Weighted clusters for the spin-1 bilinear-biquadratic model on a modulated dice lattice, J = (1, 0.5, 0.6), b = 1.5

Spins 1 sit on an infinite dice lattice with a periodic pattern of couplings. Its 2D cell has twelve sites (A, B1 to B3, C1 to C6, D1, D2), and C4(0,1) is C4 shifted by (0,1) cells. Each cell's 24 bonds form three symmetry classes:
class 1, J₁ = 1: A–C1, A–C2, A–C3, A–C4(0,1), A–C5, A–C6 (making six-arm stars)
class 2, J₂ = 0.5: B1–C2, B1–C3, B1–C4, B1–C5(0,−1), B2–C1, B2–C3, B2–C4(1,0), B2–C6(1,−1), B3–C1(−1,0), B3–C2, B3–C5(−1,0), B3–C6 (making a connected net)
class 3, J₃ = 0.6: B1–D1, B1–D2, B2–D1(1,0), B2–D2, B3–D1, B3–D2(−1,1) (making a connected net)
H = Σ J [Sᵢ·Sⱼ + b (Sᵢ·Sⱼ)²] counts each bond once, with b = 1.5 and ħ = 1. Bound the ground-state energy per site, e.

Bounds are rounded outwards (lower ones down, upper ones up). Unless stated otherwise, gaps and percentages come from the printed numbers.

Let c₁, c₂, c₃ be the means of ⟨S·S⟩ over each class and q₁, q₂, q₃ those of ⟨(S·S)²⟩ over each class. Then e = 0.5 c₁ + 0.5 c₂ + 0.3 c₃ + 0.75 q₁ + 0.75 q₂ + 0.45 q₃. One bond has S·S = −2, −1, 1 at total spin 0, 1, 2, with levels 4, 0.5, 2.5 in class 1; 2, 0.25, 1.25 in class 2; 2.4, 0.3, 1.5 in class 3. Term by term, e ≥ (1/2) × 0.5 + 0.25 + (1/2) × 0.3 = 0.6500.

Any state bounds e from above. These repeat a unit along the given cell vectors, perhaps with commuting or disjoint gates on top, so that interval arithmetic can evaluate them on the infinite lattice.
optimized unit | repeated by | e ≤
twelve unentangled spins | (1,0) (0,1) | 1.95 + 10⁻⁶
two 10-site and one 4-site cluster | (1,0) (1,−2) | 1.7528
two 10-site and one 4-site cluster joined by six 3-site gates | (1,0) (1,−2) | 1.7067

For Anderson's cluster bound, spread one cell's total couplings, 6 for c₁, 6 for c₂, 3.6 for c₃, 9 for q₁, 9 for q₂ and 5.4 for q₃, over the matching terms in a cluster, to make an operator W. Averaged over its symmetry copies, ⟨W⟩ = 12e in the ground state, so e ≥ λ/12 for its lowest eigenvalue λ. The weights can be tuned, and other terms added with weights that cancel over equivalent places, since neither changes that average. These are five of 27 clusters tried with tuned weights, each the best trade-off of bound and simplicity in its size range, except IV, picked as a weaker contrast:
I, a class-2 bond with three of its seven neighbours: B1, C2, C3, A, D1
II, a class-2 bond with four of its seven neighbours: B1, C2, C3, A, D1, B3
III, C1 with its three neighbours and four further sites: C1, A, B2, B3(1,0), D1(1,0), C6, C3, C5
IV, a hexagon with two of its 13 neighbours: A, C1, B2, D2, B1, C2, C5, C6
V, C1 with its three neighbours and six further sites: C1, A, B2, B3(1,0), D1(1,0), C6, C3, C5, D2, D2(0,1)

The table has certified lower bounds on e, with the number of free weights in brackets. The gap is from a row's best bound to the best trial state's energy, relative to 0.8933, that state's depth below the infinite-temperature energy 2.6.
cluster | sites | bonds by class | equal weights | tuned weights | added pair terms | added four-site terms | gap | seconds
I | 5 | 2+2+1 | 1.1935 | 1.1935 (4) | none free | 1.1935 (5) | 57% | <0.1
II | 6 | 2+3+2 | 1.2283 | 1.3027 (8) | 1.3506 (10) | 1.3595 (17) | 39% | 0.2
III | 8 | 4+4+2 | 1.3630 | 1.4319 (6) | 1.4327 (8) | 1.4327 (10) | 31% | 1
IV | 8 | 4+2+2 | 1.0955 | 1.1117 (2) | 1.1202 (6) | 1.1204 (10) | 66% | 0.7
V | 10 | 4+4+4 | 1.3834 | 1.4524 (8) | 1.4588 (18) | not run | 28% | 27
On V, tuned weights close 21% of the gap from 1.3834 and added pair terms 2.0%. The 6 sites of II beat the 8 of IV by 0.2391.

Number the sites of V from 1 to 10. Each row's terms share its weight evenly.
for | terms | equal weight | mean in a ground state of that W | tuned weight
c₁ | 1–2 | 1.5 | −0.423 | 2.59
c₁ | 2–6 | 1.5 | −0.963 | 0.54
c₁ | 2–7, 2–8 | 3 | −0.385 | 2.87
c₂ | 1–3, 1–4 | 3 | −0.381 | 3.98
c₂ | 3–7, 4–8 | 3 | −0.652 | 2.02
c₃ | 3–5, 4–5 | 1.8 | −0.300 | 3.02
c₃ | 3–9, 4–10 | 1.8 | −0.787 | 0.58
q₁ | 1–2 | 2.25 | 1.077 | 3.39
q₁ | 2–6 | 2.25 | 1.003 | 1.08
q₁ | 2–7, 2–8 | 4.5 | 1.089 | 4.53
q₂ | 1–3, 1–4 | 4.5 | 1.084 | 5.78
q₂ | 3–7, 4–8 | 4.5 | 1.038 | 3.22
q₃ | 3–5, 4–5 | 2.7 | 1.107 | 4.12
q₃ | 3–9, 4–10 | 2.7 | 1.027 | 1.28
Equal weights let c₁ be −0.963 on 2–6 but −0.385 on the equivalent 2–7. Tuning gives these two terms the weights 0.54 and 1.4, and both means become −0.507 in a mixture of the tuned W's lowest states. For total Sᶻ = 0, 1, 2, 3, 4, W's lowest levels are 17.4285, 17.4285, 17.6316, 17.6545, 17.8469, and no other sector goes below the least of them. With these rounded weights, interval Cholesky factorization proves W ≥ 17.4285, so e ≥ 1.4523. The table's 1.4524 comes from a separate certificate, with the weights tuned to seven decimals.

That optimum still tells apart operators that the lattice makes equivalent. Added terms equalize the sets (a), (b) and (c) in turn, each the best of up to four tried, using three of the ten further free weights.
set | added terms | mean just before its turn | weight
(a) | S·S on 1–5 | 0.128 | 0.23
(a) | S·S on 7–9, 8–10 | −0.223 | −0.23
(b) | (S·S)² on 1–5 | 1.466 | 0.18
(b) | (S·S)² on 7–9, 8–10 | 1.309 | −0.18
(c) | S·S on 6–9, 6–10 | 0.079 | 0.08
(c) | S·S on 7–10, 8–9 | −0.205 | −0.08
The 14 earlier weights are now 2.67, 0.46, 2.87, 3.84, 2.16, 2.79, 0.81, 3.35, 1.07, 4.58, 5.51, 3.49, 4, 1.4. With this rounding, W ≥ 17.4951, so e ≥ 1.4579, a gain of 0.0056. With unrounded weights, the three steps bring 60.3%, 21.5% and 18.2% of the gain. The table's 1.4588 comes from a separate certificate, with all 18 free weights tuned to seven decimals.

The best lower bound is the table's entry for V with added pair terms, whose certificate isn't printed. So 1.4588 ≤ e ≤ 1.7067, which is 0.2433 to 0.4912 below the unentangled state's 1.95. Diagonalizing 12 sites with periods (1,0) (0,1) gives an uncertified 1.6252.
uncertified mean | optimum of cluster V | best trial state | difference × coefficient in e
c₁ | −0.4989 | −0.3365 | 0.0812
c₂ | −0.4293 | −0.1945 | 0.1174
c₃ | −0.5524 | −0.3251 | 0.0682
q₁ | 1.0605 | 1.0523 | −0.0062
q₂ | 1.0858 | 1.0754 | −0.0078
q₃ | 1.0644 | 1.0531 | −0.0051
The last column adds up to 0.2477, which differs from cluster V's gap of 0.2479 owing to rounding.

Retuning cluster III, without added terms, at other values of b gives these bounds, beside some of its uncertified means:
b | e ≥ | q₁ | q₂ | q₃
0 | −1.6509 | 2.25 | 2.29 | 2.45
0.5 | −0.2243 | 1.99 | 1.98 | 2.12
1 | 0.7200 | 1.14 | 1.15 | 1.11
2 | 2.1155 | 1.03 | 1.06 | 1.03
2.5 | 2.7874 | 1.02 | 1.04 | 1.02
3.5 | 4.1149 | 1.01 | 1.03 | 1.01
Used as a trial state at another b, the original ground state has energy e + (0.5 q₁ + 0.5 q₂ + 0.3 q₃)(b − 1.5), which can't be below that row's bound. Since e ≤ 1.7067, b = 0.5 gives 0.5 q₁ + 0.5 q₂ + 0.3 q₃ ≤ (−0.2243 − 1.7067)/(−1) ≤ 1.931.